Bazley's bounds for two particles on a sphere, with Rydberg-dressed repulsion

Two spin-½ fermions on the surface of a sphere in ℝ³ have H = −½(∇₁² + ∇₂²) + V, with V = 8/(1 + r⁶) along the chord r, for unit radius. E is the lowest level of symmetry ³P°, whose states are functions of r times z₁ − z₂.

Bounds are rounded outwards (lower ones down, upper ones up). Gaps come from the printed numbers.

Write the state as f(r) times the free state with orbital momenta 0 and 1. On f, H = 1 + K + V, and means ⟨…⟩ have the weight r³ on [0, 2]. Here Krᵏ = ¼k(k + 4) rᵏ − k(k + 2) rᵏ⁻², so Kr² = −8 + 3r². ⟨Krᵏ⟩ = 0 gives ⟨r²⟩ = 8/3, ⟨r⁴⟩ = 8, ⟨r⁶⟩ = 128/5, ⟨r⁸⟩ = 256/3 and ⟨r¹⁰⟩ = 2048/7.

K has eigenfunctions f₀ = 1 and f₁ = 1 − (3/8)r², at 0 and 3, and ⟨f₁²⟩ = ⟨1 − (3/4)r² + (9/64)r⁴⟩ = 1 − 2 + 9/8 = 1/8. If P projects on the first n, Schwarz's inequality gives Bazley's V ≥ P(PV⁻¹P)⁻¹P. K plus this smaller operator is an n × n matrix with all other levels untouched, so its levels are lower bounds. V⁻¹ = (1 + r⁶)/8 needs
⟨f₀|1 + r⁶|f₀⟩ = ⟨1 + r⁶⟩ = 1 + 128/5 = 133/5
⟨f₀|1 + r⁶|f₁⟩ = ⟨1 − (3/8)r² + r⁶ − (3/8)r⁸⟩ = 1 − 1 + 128/5 − 32 = −32/5
⟨f₁|1 + r⁶|f₁⟩ = ⟨1 − (3/4)r² + (9/64)r⁴ + r⁶ − (3/4)r⁸ + (9/64)r¹⁰⟩ = 803/280.
Normalized, V⁻¹ ≈ [[3.325, −2.263], [−2.263, 2.868]], which is inverted before rounding.
n = 1 gives the level 8/(133/5) ≈ 0.301 < 3, so E − 1 ≥ 0.300.
For n = 2, inverting and adding K gives [[0.6495, 0.5124], [0.5124, 3.7530]], with lowest eigenvalue 2.20125 − √(1.55175² + 0.5124²) ≈ 0.567 < 8, so E − 1 ≥ 0.567.

Rayleigh–Ritz in the same functions gives upper bounds. Here are the bounds on E − 1, with gaps relative to V's shift of this level, about 0.636.
n | lower | upper | gap
1 | 0.300 | 0.961 | 104%
2 | 0.567 | 0.645 | 12%
4 | 0.6326 | 0.6362 | 0.57%
8 | 0.635708 | 0.635758 | 0.0079%
16 | 0.6357558951 | 0.6357559041 | 1.4×10⁻⁶%
Inner projections and Rayleigh–Ritz on 16 powers of r, odd ones included (0.14 s), give 0.6357558959 ≤ E − 1 ≤ 0.6357559041. Altogether 1.6357558959 ≤ E ≤ 1.6357559041.